Intermediate Hamiltonians for a harmonic trap with a soft Coulomb centre

In the continuum in three dimensions, H = −½∇² + V(r) (ħ = 1, unit mass), with V(r) = r²/2 + 10/√(1 + r²). Bound the lowest level E with ℓ = 2 and with ℓ = 3, by splitting off a solvable harmonic Hamiltonian H₀ and projecting the rest on N functions. Errors, in brackets, are relative to the kinetic energy.

Bounds are rounded outwards (lower ones down, upper ones up). Errors come from the printed numbers; those marked "under" are worst cases, rounded up.

Write H = H₀ + W with W > 0. By Cauchy–Schwarz, W ≥ Σ|i⟩(B⁻¹)ᵢⱼ⟨j| for any N functions, where Bᵢⱼ = ⟨i|1/W|j⟩. Bazley takes H₀'s lowest eigenstates, so the levels are bounded below by those of an N×N matrix, but capped at the first level of H₀ that is left out. Ritz's upper bound uses ⟨i|W|j⟩ in place of B⁻¹. Integrals and eigenvalues are enclosed in interval arithmetic, and errors are measured from the middle of a validated node count's interval. The tables give that matrix's lowest eigenvalue, the cap, and the resulting bounds.

For ℓ = 2, 8.04785452 < E < 8.04785453, with a kinetic energy near 1.13, and the next level is between 9.787624 and 9.787625, with a kinetic energy near 2.11. The base potential 0.5r² leaves W = 10/√(1 + r²). H₀'s levels begin 3.5, 5.5 and 7.5, and its first two reduced radial functions are r³e^(−r²/2) and (1 − 2r²/7)r³e^(−r²/2). In the first, ⟨1/W⟩ ≈ 0.207827, whose inverse 4.81169 replaces ⟨W⟩ ≈ 5.01671. For N = 2, with normalized functions, B ≈ [[0.2078272, −0.04213642], [−0.04213642, 0.2441722]] and B⁻¹ ≈ [[4.98614, 0.860451], [0.860451, 4.24396]].
N | matrix's lowest | cap | lower | Ritz | lower, next level
1 | 8.312 | 5.5 | 5.50 (225%) | 8.52 (42%) | 5.50 (203%)
2 | 8.04926 | 7.5 | 7.50 (48%) | 8.0576 (0.86%) | 7.50 (108%)
3 | 8.04785289 | 9.5 | 8.0478528 (0.00015%) | 8.0478587 (0.00037%) | 9.50 (14%)
4 | 8.047854362 | 11.5 | 8.04785436 (0.000015%) | 8.04785468 (0.000014%) | 9.7876179 (0.00031%)
The cap sets the lower bound on E at N = 1 and 2.

Lowering the base to 0.5r² − 3 makes W more nearly constant, but lowers the caps. In its lowest state, ⟨1/W⟩ ≈ 0.126771, whose inverse 7.88824 replaces ⟨W⟩ ≈ 8.01671. For N = 2, with normalized functions, B ≈ [[0.12677098, −0.015450998], [−0.015450998, 0.13767984]] and B⁻¹ ≈ [[7.997632, 0.8975272], [0.8975272, 7.363952]].
N | matrix's lowest | cap | lower | Ritz | lower, next level
1 | 8.388 | 2.5 | 2.50 (491%) | 8.52 (42%) | 2.50 (345%)
2 | 8.05285 | 4.5 | 4.50 (314%) | 8.0576 (0.86%) | 4.50 (251%)
3 | 8.047855382 | 6.5 | 6.50 (137%) | 8.0478587 (0.00037%) | 6.50 (156%)
4 | 8.0478545091 | 8.5 | 8.047854509 (under 2×10⁻⁶%) | 8.04785468 (0.000014%) | 8.50 (61%)
The cap sets the lower bound on E at N = 1, 2 and 3.
The lowered base gives the better lower bound on E at N = 4.

For ℓ = 3, 8.66698685 < E < 8.66698687, with a kinetic energy near 1.60, and the next level is between 10.464789 and 10.464790, with a kinetic energy near 2.60. With the base 0.5r², H₀'s levels begin 4.5, 6.5 and 8.5, and its first two reduced radial functions are r⁴e^(−r²/2) and (1 − 2r²/9)r⁴e^(−r²/2). In the first, ⟨1/W⟩ ≈ 0.230350, whose inverse 4.34122 replaces ⟨W⟩ ≈ 4.50457. For N = 2, with normalized functions, B ≈ [[0.2303500, −0.04367665], [−0.04367665, 0.2631676]] and B⁻¹ ≈ [[4.48227, 0.743901], [0.743901, 3.92332]].
N | matrix's lowest | cap | lower | Ritz | lower, next level
1 | 8.841 | 6.5 | 6.50 (135%) | 9.01 (21%) | 6.50 (152%)
2 | 8.667158 | 8.5 | 8.50 (10%) | 8.6707 (0.23%) | 8.50 (76%)
3 | 8.66698568 | 10.5 | 8.6669856 (0.000079%) | 8.6669888 (0.00012%) | 10.464727 (0.0024%)
The cap sets the lower bound on E at N = 1 and 2.

Lowering the base to 0.5r² − 3 makes W more nearly constant, but lowers the caps. In its lowest state, ⟨1/W⟩ ≈ 0.1350299, whose inverse 7.40577 replaces ⟨W⟩ ≈ 7.50457. For N = 2, with normalized functions, B ≈ [[0.135029886, −0.0148756990], [−0.0148756990, 0.143910333]] and B⁻¹ ≈ [[7.4910734, 0.77433601], [0.77433601, 7.0288128]].
N | matrix's lowest | cap | lower | Ritz | lower, next level
1 | 8.906 | 3.5 | 3.50 (323%) | 9.01 (21%) | 3.50 (268%)
2 | 8.66873 | 5.5 | 5.50 (198%) | 8.6707 (0.23%) | 5.50 (191%)
3 | 8.666987169 | 7.5 | 7.50 (73%) | 8.6669888 (0.00012%) | 7.50 (114%)
4 | 8.6669868201 | 9.5 | 8.666986820 (under 4×10⁻⁶%) | 8.666986938 (4.9×10⁻⁶%) | 9.50 (37%)
The cap sets the lower bound on E at N = 1, 2 and 3.
The lowered base gives no better lower bound on E at any N up to 3.